Grand potential of free fermions on a two-dimensional net with coordination 2, 3 and 4 at T = 1

The infinite net has sites A to E in each cell (r₁,r₂). The bonds are A–C(−1,0), A–D, A–D(0,−1), B–C, B–D, B–D(0,−1), C–E, C–E(0,−1) and their translates, where a bare letter means cell 0. Spinless fermions hop with the one-particle matrix h, whose elements are −1 on every bond, at zero chemical potential. With Boltzmann's constant 1, bound W = −T ln 2 − Ω, where Ω is the grand potential per site.

Bounds are rounded outwards (lower ones down, upper ones up), and the gaps between them come from the printed numbers. The factor by which the site weights grow is rounded up to a multiple of 1/2.

Over h's eigenvalues ε, Ω = ⟨ε⟩/2 − T⟨ln 2cosh(ε/2T)⟩. So W is the mean of g(x) = ln cosh((1/2)√x) over the spectrum of x = h². As a sum of T ln(1 + x/ν²) over Matsubara frequencies ν, g has derivatives of alternating sign. The absolute entries of h map the site weights (5, 5, 5, 6, 3) to (17, 17, 16, 20, 10), at most 7/2 times as much, so x ≤ 49/4.

Summing the squares in a row of hᵏ gives the diagonal of h²ᵏ.
At A and B, h²: 3×1² = 3; h⁴: 3² + 2² + 7×1² = 20; h⁶: 2×7² + 6² + 5×2² + 4×1² = 158; h⁸: 20² + 16² + 2×11² + 2×10² + 3×8² + 4×3² + 8×2² + 6×1² = 1364.
At C, h²: 4×1² = 4; h⁴: 4² + 6×1² = 22; h⁶: 2×6² + 2×5² + 6×2² + 6×1² = 152; h⁸: 22² + 4×11² + 2×10² + 4×3² + 2×2² + 6×1² = 1218.
At D, h²: 4×1² = 4; h⁴: 4² + 2×2² + 4×1² = 28; h⁶: 4×7² + 6×2² + 8×1² = 228; h⁸: 28² + 2×18² + 4×11² + 2×4² + 4×3² + 2×2² + 4×1² = 1996.
At E, h²: 2×1² = 2; h⁴: 2² + 6×1² = 10; h⁶: 2×5² + 2×2² + 6×1² = 64; h⁸: 10² + 4×8² + 2×6² + 4×3² + 4×2² + 6×1² = 486.

For k = 0, 1, …, the moments mₖ = ⟨xᵏ⟩ begin 1, 16/5, 20, 152, 6428/5, 57816/5, 540304/5, 5181696/5. The means of (49/4 − x)xᵏ begin 181/20, 96/5, 93, 2882/5, 20927/5, 167942/5.

A Gauss, Radau or Lobatto rule replaces the spectrum by a few weighted nodes with the same moments up to order K, fixing none, one or both ends of x's range as nodes. The others are the roots of a polynomial that is orthogonal under the weight which vanishes at those ends. The rule integrates a Hermite interpolant of g, whose remainder has one sign, so rules with a node at 0 give lower bounds and the others upper bounds.
K = 1: Lobatto gives (181/245) g(0) + (64/245) g(49/4), so W ≥ 0.283.
   Gauss gives g(16/5), so W ≤ 0.356.
K = 2: Radau gives (61/125) g(0) + (64/125) g(25/4), so W ≥ 0.3255.
   Radau gives 0.8935 g(384/181) + 0.1065 g(49/4) ≈ 0.2186 + 0.1157, so W ≤ 0.3343.
K = 3: Lobatto gives 0.4152 g(0) + 0.5352 g(155/32) + (192/3871) g(49/4) ≈ 0 + 0.27417 + 0.05390, so W ≥ 0.3280.
   Gauss, from the roots of 61x² − 550x + 540, gives 0.6931 g(1.121) + 0.3069 g(7.895) ≈ 0.0929 + 0.2364, so W ≤ 0.3293.
K = 4: Radau, from the roots of 135x² − 1678x + 4075, gives 0.3449 g(0) + 0.4775485 g(3.309864) + 0.177568 g(9.11977) ≈ 0 + 0.175149 + 0.153499, so W ≥ 0.32864.
   Radau, from the roots of 47301x² − 343082x + 241788, gives 0.6045 g(0.7910) + 0.36685 g(6.4621) + 0.028671 g(49/4) ≈ 0.057898 + 0.239790 + 0.031154, so W ≤ 0.32885.
K = 5: Lobatto, from the roots of 60447x² − 668862x + 1425131, gives 0.3252 g(0) + 0.4480905 g(2.880561) + 0.2135762 g(8.184702) + 0.0131583 g(49/4) ≈ 0 + 0.1450376 + 0.1693530 + 0.0142979, so W ≥ 0.328688.
   Gauss, from the roots of 7027x³ − 100444x² + 330235x − 115976, gives 0.470942 g(0.398040) + 0.3916207 g(4.338295) + 0.1374372 g(9.557674) ≈ 0.0230531 + 0.1823721 + 0.1232890, so W ≤ 0.328715.

Gaps are relative to the last row's midpoint, W ≈ 0.329.
K | W ≥ | W ≤ | gap/W
6 | 0.3286996 | 0.3287041 | 0.0014%
7 | 0.32870071 | 0.32870137 | 0.00020%
8 | 0.32870102 | 0.32870114 | 3.6×10⁻⁵%
These rules and 20 exact moments took 0.1 s. The high-temperature series begins 2/5 − 5/48 + 19/360 − 27319/806400 ≈ 0.3147. At K = 8, knowing only x ≤ 49/2 gives W ≤ 0.32870123, and having no ceiling W ≤ 0.32870137, which multiply the gap by 1.8 and 2.9.

Now reverse the hopping's sign on the bond C–E and its translates.
At A and B, h²: 3×1² = 3; h⁴: 3² + 2² + 7×1² = 20; h⁶: 2×7² + 6² + 3×2² + 4×1² = 150.
At C, h²: 4×1² = 4; h⁴: 4² + 6×1² = 22; h⁶: 2×6² + 2×5² + 2×2² + 6×1² = 136.
At D, h²: 4×1² = 4; h⁴: 4² + 2×2² + 4×1² = 28; h⁶: 4×7² + 4×2² + 8×1² = 220.
At E, h²: 2×1² = 2; h⁴: 2² + 6×1² = 10; h⁶: 2×5² + 6×1² = 56.
The moments become 1, 16/5, 20, 712/5, 5404/5, 42856/5, …, first differing at m₃. With the same K for both models, it takes K = 4 to prove that this raises Ω, by W ≤ 0.32781 against the old bound, W ≥ 0.32864.